Bounds along a uniform stretch of BeH₆⁸⁺ (centred octahedron)

Two electrons move in the continuum around fixed nuclei: H(1) and H(2) are the poles of a regular octahedron and H(3), H(4), H(5) and H(6) go round its equator, all at a distance R from Be at its centre. In atomic units Ĥ = h₁ + h₂ + 1/r₁₂ + 33.9852…/R, with h = −∇²/2 − 4/r_Be − 1/r_H(1) − 1/r_H(2) − 1/r_H(3) − 1/r_H(4) − 1/r_H(5) − 1/r_H(6), and the last term of Ĥ is the Coulomb energy among the centres. The point group is Oh, with Be at (0, 0, 0)R and H(1) at (0, 1.00, 0)R and the others placed by symmetry. Enclose the lowest singlet and triplet at R = 1, 1.5 and 2.5, and the two-electron levels between those sizes.

Bounds are rounded outwards (lower ones down, upper ones up), with a²L rounded down and the tangents' coefficients up. Gaps come from the printed numbers.

Certified lower bounds on the lowest few levels of h are:

R | 1a₁g | 2a₁g | 1t₁u | 1eg
1 | −13.996 | −6.888 | −7.385 | −5.202
1.5 | −12.002 | −5.791 | −5.898 | −4.485
2.5 | −10.402 | −4.404 | −4.404 | −3.404

The electrons' repulsion is positive, so filling those levels gives a lower bound, called bare. Bazley's bound restores part of the repulsion, by the Cauchy–Schwarz inequality 1/r₁₂ ≥ (Q r₁₂ Q)⁻¹ on a set Q of orbital pairs. Correlated Gaussians give the upper bound. If that lies below Bazley's bound ρ on the next level of the same symmetry (or a later one, if several are treated together), their residual, weighted by the inverse kinetic energy, gives a third lower bound (Temple and Lehmann). The lowest singlet has no node and so is totally symmetric, while for other spins the lower bounds are taken over every symmetry and Gaussians are tried in the likeliest. The leading configurations' weights are uncertified. These first tables omit the Coulomb energy among the centres, and give in brackets the gap to the upper bound as a share of the trial function's mean electron repulsion W.

R | lowest singlet found | W | bare | Bazley | ρ | best enclosure
1 | ¹A₁g (1a₁g)² 98% | 2.215 | −27.992 | −25.822 (8.7%) | −19.699 | [−25.63018, −25.62834] (0.083%)
1.5 | ¹A₁g (1a₁g)² 98% | 2.191 | −24.004 | −21.872 (9.9%) | −16.833 | [−21.65696, −21.65562] (0.061%)
2.5 | ¹A₁g (1a₁g)² 98% | 2.191 | −20.804 | −18.684 (10%) | −14.013 | [−18.4556088, −18.4555821] (0.0012%)

R | lowest triplet found | W | bare | Bazley | ρ | best enclosure
1 | ³T₁u 1a₁g 1t₁u 99% | 1.053 | −21.381 | −20.316 (2.3%) | −17.318 | [−20.29319, −20.29200] (0.11%)
1.5 | ³A₁g 1a₁g 2a₁g 99% | 0.791 | −17.900 | −16.983 (1.4%) | −14.962 | [−16.97577, −16.97168] (0.52%)
2.5 | ³A₁g 1a₁g 2a₁g 97% | 0.667 | −14.806 | −14.102 (1.3%) | −12.915 | [−14.093886, −14.093481] (0.061%)

The other symmetries are above −19.938 at R = 1 and above −16.96477 at 1.5, so ³T₁u and ³A₁g cross between those sizes.

R | triplet − singlet with Bazley's bounds | with the best
1 | [5.31234, 5.53000] | [5.33515, 5.33818]
1.5 | [4.67262, 4.90032] | [4.67985, 4.68528]
2.5 | [4.3535821, 4.590519] | [4.3616961, 4.3621278]

Scaling lengths by R turns R²Ĥ into a kinetic energy plus R times a fixed potential, so for the total energy R²E is concave. At each size a, adding the centres' unrounded energy gives totals L ≤ E ≤ U. Chords of a²L bound R²E from below, and the trial function, of kinetic energy T, gives the tangent a²T + a(U − T)R from above. U is raised by 0.0001, which covers the rounding of T for R ≥ a/2.

a | singlet [L, U] | T | a²L | tangent | halfway to the next size
1 | [8.3551, 8.3571] | 13.8480 | 8.3551 | 13.8480 − 5.4909R | E(1.25) ∈ [3.3, 4.5]
1.5 | [0.9998, 1.0014] | 13.6594 | 2.2495 | 30.7337 − 18.9870R | E(2) ∈ [−3.6, −1.8]
2.5 | [−4.8615, −4.8613] | 13.6554 | −30.3844 | 85.3463 − 46.2917R | —

a | triplet [L, U] | T | a²L | tangent | halfway to the next size
1 | [13.6920, 13.6934] | 10.9085 | 13.6920 | 10.9085 + 2.7849R | E(1.25) ∈ [8.47, 9.21]
1.5 | [5.6810, 5.6853] | 10.3969 | 12.7822 | 23.3931 − 7.0674R | E(2) ∈ [1.2, 2.4]
2.5 | [−0.4998, −0.4992] | 9.4205 | −3.1238 | 58.8782 − 24.7992R | —